Envelope bounds from Coulomb and oscillator tangents

(a) A particle in three dimensions has H = −∇² + V with V = ln(r + 1) + ln(r² + 1) (ħ²/2m = 1). E(n, ℓ) is the level with n radial nodes and angular momentum ℓ. Enclose E(0, 1), E(0, 4) and E(0, 8).
(b) As in (a), with V = ln(r + 2) + ln(r² + 2).
(c) As in (a), with V = ln(r + 4) + ln(r² + 4).

Bounds are rounded outwards (lower ones down, upper ones up). Percentage gaps come from the rounded numbers as printed.

(a) Here V′ = 1/(r + 1) + 2r/(r² + 1), and
  (r²V′)′ = 2r²(r² + 3)/(r² + 1)² + r(r + 2)/(r + 1)² ≥ 0
  (V′/r)′ = −4r/(r² + 1)² − (2r + 1)/(r²(r + 1)²) ≤ 0
So V is convex in −1/r and concave in r². It lies above each tangent A − Z/r, with levels A − Z²/(2n + 2ℓ + 2)², and below each tangent B + ω²r², with levels B + ω(4n + 2ℓ + 3).

E(0, 1). The best Coulomb contact solves r³V′ = 8, near r = 1.90. At r = 2, Z = r²V′ = 68/15 and A = V + rV′ = 34/15 + ln 3 + ln 5, so E ≥ 34/15 + ln 3 + ln 5 − (17/15)² > 3.690. For the oscillator r³V′ = 25/2 near 2.29. At r = 5/2, ω² = V′/(2r) = 198/1015 and B = V − rV′/2 = −495/406 + ln(29/4) + ln(7/2), so E ≤ −495/406 + ln(29/4) + ln(7/2) + 5√(198/1015) < 4.223.

E(0, 4). The best Coulomb contact solves r³V′ = 50, near r = 4.30. At r = 9/2, Z = r²V′ = 22923/1870 and A = V + rV′ = 2547/935 + ln(11/2) + ln(85/4), so E ≥ 2547/935 + ln(11/2) + ln(85/4) − (22923/18700)² > 5.982. For the oscillator r³V′ = 121/2 near 4.70. At r = 5, ω² = V′/(2r) = 43/780 and B = V − rV′/2 = −215/156 + ln 26 + ln 6, so E ≤ −215/156 + ln 26 + ln 6 + 11√(43/780) < 6.255.

E(0, 8). The best Coulomb contact solves r³V′ = 162, near r = 7.54. At r = 15/2, Z = r²V′ = 166275/7786 and A = V + rV′ = 11085/3893 + ln(17/2) + ln(229/4), so E ≥ 11085/3893 + ln(17/2) + ln(229/4) − (18475/15572)² > 7.627. For the oscillator r³V′ = 361/2 near 7.95. At r = 8, ω² = V′/(2r) = 209/9360 and B = V − rV′/2 = −836/585 + ln 65 + ln 9, so E ≤ −836/585 + ln 65 + ln 9 + 19√(209/9360) < 7.782.

The bounds, and their gap as a share of the state's kinetic energy, are
level | lower | upper | numerical (uncertified) | kinetic energy (uncertified) | gap
E(0, 1) | 3.690 | 4.223 | 3.9980 | 1.12 | 48%
E(0, 4) | 5.982 | 6.255 | 6.1132 | 1.35 | 20%
E(0, 8) | 7.627 | 7.782 | 7.6960 | 1.42 | 11%

(b) Here V′ = 1/(r + 2) + 2r/(r² + 2), and
  (r²V′)′ = 2r²(r² + 6)/(r² + 2)² + r(r + 4)/(r + 2)² ≥ 0
  (V′/r)′ = −4r/(r² + 2)² − 2(r + 1)/(r²(r + 2)²) ≤ 0
So V is convex in −1/r and concave in r².

E(0, 1). The best Coulomb contact solves r³V′ = 8, near r = 2.07. At r = 2, Z = r²V′ = 11/3 and A = V + rV′ = 11/6 + ln 4 + ln 6, so E ≥ 11/6 + ln 4 + ln 6 − (11/12)² > 4.171. For the oscillator r³V′ = 25/2 near 2.47. At r = 5/2, ω² = V′/(2r) = 82/495 and B = V − rV′/2 = −205/198 + ln(33/4) + ln(9/2), so E ≤ −205/198 + ln(33/4) + ln(9/2) + 5√(82/495) < 4.614.

E(0, 4). The best Coulomb contact solves r³V′ = 50, near r = 4.46. At r = 9/2, Z = r²V′ = 26163/2314 and A = V + rV′ = 2907/1157 + ln(13/2) + ln(89/4), so E ≥ 2907/1157 + ln(13/2) + ln(89/4) − (26163/23140)² > 6.208. For the oscillator r³V′ = 121/2 near 4.87. At r = 5, ω² = V′/(2r) = 97/1890 and B = V − rV′/2 = −485/378 + ln 27 + ln 7, so E ≤ −485/378 + ln 27 + ln 7 + 11√(97/1890) < 6.451.

E(0, 8). The best Coulomb contact solves r³V′ = 162, near r = 7.71. At r = 15/2, Z = r²V′ = 180675/8854 and A = V + rV′ = 12045/4427 + ln(19/2) + ln(233/4), so E ≥ 12045/4427 + ln(19/2) + ln(233/4) − (20075/17708)² > 7.751. For the oscillator r³V′ = 361/2 near 8.11. At r = 8, ω² = V′/(2r) = 113/5280 and B = V − rV′/2 = −226/165 + ln 10 + ln 66, so E ≤ −226/165 + ln 10 + ln 66 + 19√(113/5280) < 7.903.

The bounds, and their gap as a share of the state's kinetic energy, are
level | lower | upper | numerical (uncertified) | kinetic energy (uncertified) | gap
E(0, 1) | 4.171 | 4.614 | 4.4508 | 0.964 | 46%
E(0, 4) | 6.208 | 6.451 | 6.3304 | 1.26 | 19%
E(0, 8) | 7.751 | 7.903 | 7.8221 | 1.36 | 11%

(c) Here V′ = 1/(r + 4) + 2r/(r² + 4), and
  (r²V′)′ = 2r²(r² + 12)/(r² + 4)² + r(r + 8)/(r + 4)² ≥ 0
  (V′/r)′ = −4r/(r² + 4)² − 2(r + 2)/(r²(r + 4)²) ≤ 0
So V is convex in −1/r and concave in r².

E(0, 1). The best Coulomb contact solves r³V′ = 8, near r = 2.30. At r = 7/3, Z = r²V′ = 5733/1615 and A = V + rV′ = 2457/1615 + ln(19/3) + ln(85/9), so E ≥ 2457/1615 + ln(19/3) + ln(85/9) − (5733/6460)² > 4.825. For the oscillator r³V′ = 25/2 near 2.71. At r = 5/2, ω² = V′/(2r) = 342/2665 and B = V − rV′/2 = −855/1066 + ln(13/2) + ln(41/4), so E ≤ −855/1066 + ln(13/2) + ln(41/4) + 5√(342/2665) < 5.189.

E(0, 4). The best Coulomb contact solves r³V′ = 50, near r = 4.73. At r = 14/3, Z = r²V′ = 3920/377 and A = V + rV′ = 840/377 + ln(232/9) + ln(26/3), so E ≥ 840/377 + ln(232/9) + ln(26/3) − (392/377)² > 6.555. For the oscillator r³V′ = 121/2 near 5.13. At r = 5, ω² = V′/(2r) = 119/2610 and B = V − rV′/2 = −595/522 + ln 29 + ln 9, so E ≤ −595/522 + ln 29 + ln 9 + 11√(119/2610) < 6.774.

E(0, 8). The best Coulomb contact solves r³V′ = 162, near r = 7.97. At r = 8, Z = r²V′ = 1040/51 and A = V + rV′ = 130/51 + ln 12 + ln 68, so E ≥ 130/51 + ln 12 + ln 68 − (520/459)² > 7.969. For the oscillator r³V′ = 361/2 near 8.38. At r = 8, ω² = V′/(2r) = 65/3264 and B = V − rV′/2 = −65/51 + ln 12 + ln 68, so E ≤ −65/51 + ln 12 + ln 68 + 19√(65/3264) < 8.112.

The bounds, and their gap as a share of the state's kinetic energy, are
level | lower | upper | numerical (uncertified) | kinetic energy (uncertified) | gap
E(0, 1) | 4.825 | 5.189 | 5.0691 | 0.794 | 46%
E(0, 4) | 6.555 | 6.774 | 6.6741 | 1.12 | 20%
E(0, 8) | 7.969 | 8.112 | 8.0370 | 1.27 | 11%